Ground-state bootstrap of two coupled Kerr oscillators with two-photon driving

Bosonic modes a and b have, with no cut-off on the number of quanta,
  H = a†²a² − a†a + b†²b² − b†b + 2(b†² + b²) − 0.25(a†b + b†a).
Bound its lowest eigenvalue E₀ on both sides.

Bounds, including derived ones, are rounded outwards (lower ones down, upper ones up). Widths and growth factors come from the printed numbers, and keep two significant digits.

Means are taken in a ground state, averaged over (a, b) → (−a, −b) and complex conjugation, so they are real. The equations of motion are
  [a, H] = 2a†a² − a − 0.25b
  [b, H] = 2b†b² − 0.25a + 4b† − b
Stationarity, ⟨[O, H]⟩ = 0, gives
  O = a²: 4⟨a†a³⟩ − 0.5⟨ab⟩ = 0
  O = a†b: −2⟨a†b†a²⟩ + 2⟨b†²ab⟩ − 0.25⟨a†a⟩ + 4⟨ab⟩ + 0.25⟨b†b⟩ = 0
  O = ab: 2⟨a†a²b⟩ + 2⟨b†ab²⟩ − 0.25⟨a²⟩ − 2⟨ab⟩ + 4⟨b†a⟩ − 0.25⟨b²⟩ = 0
  O = b²: 4⟨b†b³⟩ − 0.5⟨ab⟩ + 8⟨b†b⟩ + 4 = 0
No operator lowers the ground energy, so ⟨O†[H, O]⟩ ≥ 0:
  O = a: −2⟨a†²a²⟩ + ⟨a†a⟩ + 0.25⟨b†a⟩ ≥ 0
  O = a†: 2⟨a†²a²⟩ + 3⟨a†a⟩ − 0.25⟨b†a⟩ − 1 ≥ 0
  O = b: −2⟨b†²b²⟩ + 0.25⟨b†a⟩ − 4⟨b²⟩ + ⟨b†b⟩ ≥ 0
  O = b†: 2⟨b†²b²⟩ − 0.25⟨b†a⟩ + 4⟨b²⟩ + 3⟨b†b⟩ − 1 ≥ 0
  O = a†a: 0.25⟨b†a⟩ ≥ 0
  O = a†b: 2⟨a†²b†a²b⟩ − 2⟨a†b†²ab²⟩ + 0.25⟨a†b†a²⟩ − 4⟨a†ab²⟩ + 4⟨a†b†ab⟩ − 0.25⟨b†²ab⟩ − 2⟨b†²b²⟩ + 0.25⟨b†a⟩ − 4⟨b²⟩ ≥ 0

For a short certificate, H equals −7.91 + v†Gv, where the positive pivots of G's Gaussian elimination show that it is a sum of squares:
  v = (b², b†b, b†a, a†b, a†a, b†², 1), G = [0.67811, −0.09756, −0.00631, 0, −0.0093, 0, 1.996; −0.09756, 0.2855, −0.0183, 0.0183, −0.03686, 0.09756, −0.73065; −0.00631, −0.0183, 0.04348, 0, 0.1301, 0, −0.1723; 0, 0.0183, 0, 0.03024, −0.1301, 0.00631, 0.0707; −0.0093, −0.03686, 0.1301, −0.1301, 1, 0.0093, −1.02174; 0, 0.09756, 0, 0.00631, 0.0093, 0.03639, −0.19112; 1.996, −0.73065, −0.1723, 0.0707, −1.02174, −0.19112, 7.83722], pivots ≈ 0.68, 0.27, 0.042, 0.029, 0.013, 1.9×10⁻⁴, 0.016
So E₀ ≥ −7.91.

By themselves, squares O†O with O above degree 2 add nothing, since their leading terms can't cancel. They count in the rows that impose both ⟨O†O⟩ ≥ 0 and ⟨O†[H, O]⟩ ≥ 0. The table has the least and greatest ⟨H⟩ that the constraints allow, for all O up to a degree, from exactly checked semidefinite duals. The width between them is relative to 0.546, the best upper bound's gain over the best coherent state, whose energy is about −7.127.

constraints | free moments | lower | upper | width | seconds
squares only | 25 | −7.780 | none | — | 0.03
both, degree 2 | 35 | −7.780 | −3.055 | 8.7 | 0.07
both, degree 3 | 76 | −7.735 | −7.529 | 0.38 | 0.5
both, degree 4 | 138 | −7.6728492 | −7.6639 | 0.016 | 5
both, degree 5 | 225 | −7.672847890 | −7.672847865 | 4.6×10⁻⁸ | 83

A trial state with 30 oscillator states a mode gives E₀ ≤ −7.672847889. With constraints left out at degree 4, each bound's distance from the opposite end of the best interval, [−7.672847890, −7.672847889], grows by the factor in brackets:

restriction | lower | upper
O above degree 2 only annihilates | −7.761 (×67000) | −7.121 (×62)
O above degree 2 has at most one creation operator | −7.6745 (×1300) | −7.609 (×7.1)
no O above degree 2 mixes modes | −7.6793 (×4900) | −7.614 (×6.6)
⟨O†[H, O]⟩ ≥ 0 only to degree 3, stationarity kept | −7.6728492 (×1.0) | −7.6635 (×1.0)
⟨O†O⟩ only to degree 3 | −7.694 (×16000) | −7.652 (×2.3)

With ⟨H⟩ at most the trial state's energy, the constraints bound other means, beside uncertified values.

mean of | certified at degree 4 | an optimum with squares only
a†a | [1.09568, 1.09569] | 1.12
b†b | [2.61777, 2.61778] | 2.69
a†²a² | [0.32795, 0.32797] | 0.33
a†² + a² | [−0.56528, −0.56526] | −0.50
a†b + b†a | [2.46477, 2.46479] | 2.50
a†b† + ab | [−2.41517, −2.41515] | −2.39
a†b†ab | [2.84696, 2.84698] | 2.96

The best coherent state, rounded to a = 0.9i and b = 1.6i, gives E₀ ≤ −7.120. The ratio ⟨a†²a²⟩/⟨a†a⟩² is in [0.2731, 0.2732], so the number distribution is narrower than Poisson's. The covariance of a†a and b†b is negative, in [−0.02132, −0.02125].